Quantum Max Cut on a bipartite graph with 10 vertices and 13 edges, with weights

On 10 qubits, hᵢⱼ = (1 − SWAPᵢⱼ)/2 projects on a singlet. Bound the top eigenvalue λ of Σ w hᵢⱼ over the 13 edges:
w = 3 on 1–6, 3–4
w = 2 on 1–2, 2–3, 5–10, 7–8, 8–9, 9–10
w = 1 on 2–9, 4–5, 4–7, 5–6, 6–7

Bounds are rounded outwards (lower ones down, upper ones up). Percentages come from the printed bounds, and the share of λ that the matching achieves is rounded down.

Any state's score bounds λ from below. A maximum cut, {1,3,5,7,9} | {2,4,6,8,10}, takes every edge, and scores 23/2 as a product state. Singlets on the matching 1–6, 2–9, 3–4, 5–10, 7–8 leave 1/4 on the other edges, and score 11 + 12/4 = 14.

From above, a star of d edges has Σh ≤ (d+1)/2, so the positive parts of 2⟨h⟩ − 1 form a fractional matching. Its dual, yᵢ + yⱼ ≥ w with y = 2 on {1,4,8,10} and 1 on {2,3,6} (0 elsewhere), gives λ ≤ (23 + 11)/2 = 17.

Squares of Hermitian operators are nonnegative, and expand by h² = h and {hᵢⱼ, hᵢₖ} = (hᵢⱼ + hᵢₖ − hⱼₖ)/2. Images are under the 4 symmetries generated by (5 7)(8 10) and (1 3)(4 6).
  (7 − 4h₁,₂ − 5h₁,₆)² = 49 − 30h₁,₂ − 35h₁,₆ − 10h₂,₆, weight 9, 2 images
  (2 − (h₁,₂ + h₂,₃ + h₂,₉))² = 4 − 2(h₁,₂ + h₂,₃ + h₂,₉) − 0.5(h₁,₃ + h₁,₉ + h₃,₉), weight 75
  (10 − 7h₁,₆ − 4(h₅,₆ + h₆,₇))² = 100 − 63h₁,₆ − 42(h₅,₆ + h₆,₇) − 14(h₁,₅ + h₁,₇) − 8h₅,₇, weight 5, 2 images
  (2 − (h₂,₉ + h₈,₉ + h₉,₁₀))² = 4 − 2(h₂,₉ + h₈,₉ + h₉,₁₀) − 0.5(h₂,₈ + h₂,₁₀ + h₈,₁₀), weight 30
  (7 − 5h₅,₁₀ − 4h₉,₁₀)² = 49 − 35h₅,₁₀ − 30h₉,₁₀ − 10h₅,₉, weight 12, 2 images
The weighted sum is ≥ 0, with constant 2×9×49 + 75×4 + 2×5×100 + 30×4 + 2×12×49 = 3478. Dropping non-edges, each coefficient of −h should reach 210w:
  1–2, 2–3: 9×30 + 75×2 = 420
  1–6, 3–4: 9×35 + 5×63 = 630
  2–9: 75×2 + 30×2 = 210
  4–5, 4–7, 5–6, 6–7: 5×42 = 210
  5–10, 7–8: 12×35 = 420
  8–9, 9–10: 30×2 + 12×30 = 420
So λ ≤ 3478/210 < 16.5620.

Diagonalization certifies 15.79745 ≤ λ ≤ 15.79746. Measured from the lower end, the stars are 7.6% off and these squares 4.8%. At level k of a hierarchy, a semidefinite program finds the best sum of squares of degree-k polynomials in Paulis or swaps:
  Pauli level 1 (21 moments): λ ≤ 23.0001, 46% off
  swap level 1 (223 moments): λ ≤ 15.9140, 0.74% off
  Pauli level 2 (223 moments, 0.2 s): λ ≤ 15.8105, 0.083% off
  swap level 1 plus products of two edges (548 moments, 0.5 s): λ ≤ 15.79746, <0.001% off

Uncertified ⟨h⟩ at swap level 1 (in brackets, the top eigenstate), for one edge of each symmetry class: 0.63 (0.60) on 1–2, 0.82 (0.85) on 1–6, 0.60 (0.58) on 2–9, 0.52 (0.48) on 4–5, 0.80 (0.80) on 5–10, 0.65 (0.65) on 8–9.

Total spin 5 scores 0. For each lower total spin S, the top eigenvalue, and its bound from swap level 1 with ⟨hS²⟩ = S(S+1)⟨h⟩ imposed:
  S = 4, irrep [9,1], dimension 10 − 1 = 9: 4.771; bound 4.821
  S = 3, irrep [8,2], dimension 45 − 10 = 35: 8.917; bound 9.397
  S = 2, irrep [7,3], dimension 120 − 45 = 75: 12.548; bound 12.952
  S = 1, irrep [6,4], dimension 210 − 120 = 90: 14.818; bound 15.068
  S = 0, irrep [5,5], dimension 252 − 210 = 42: 15.797; bound 15.902
Only S = 0 has a bound reaching λ.

By the printed squares alone, the matching achieves 14/16.5620 ≥ 84.5% of λ.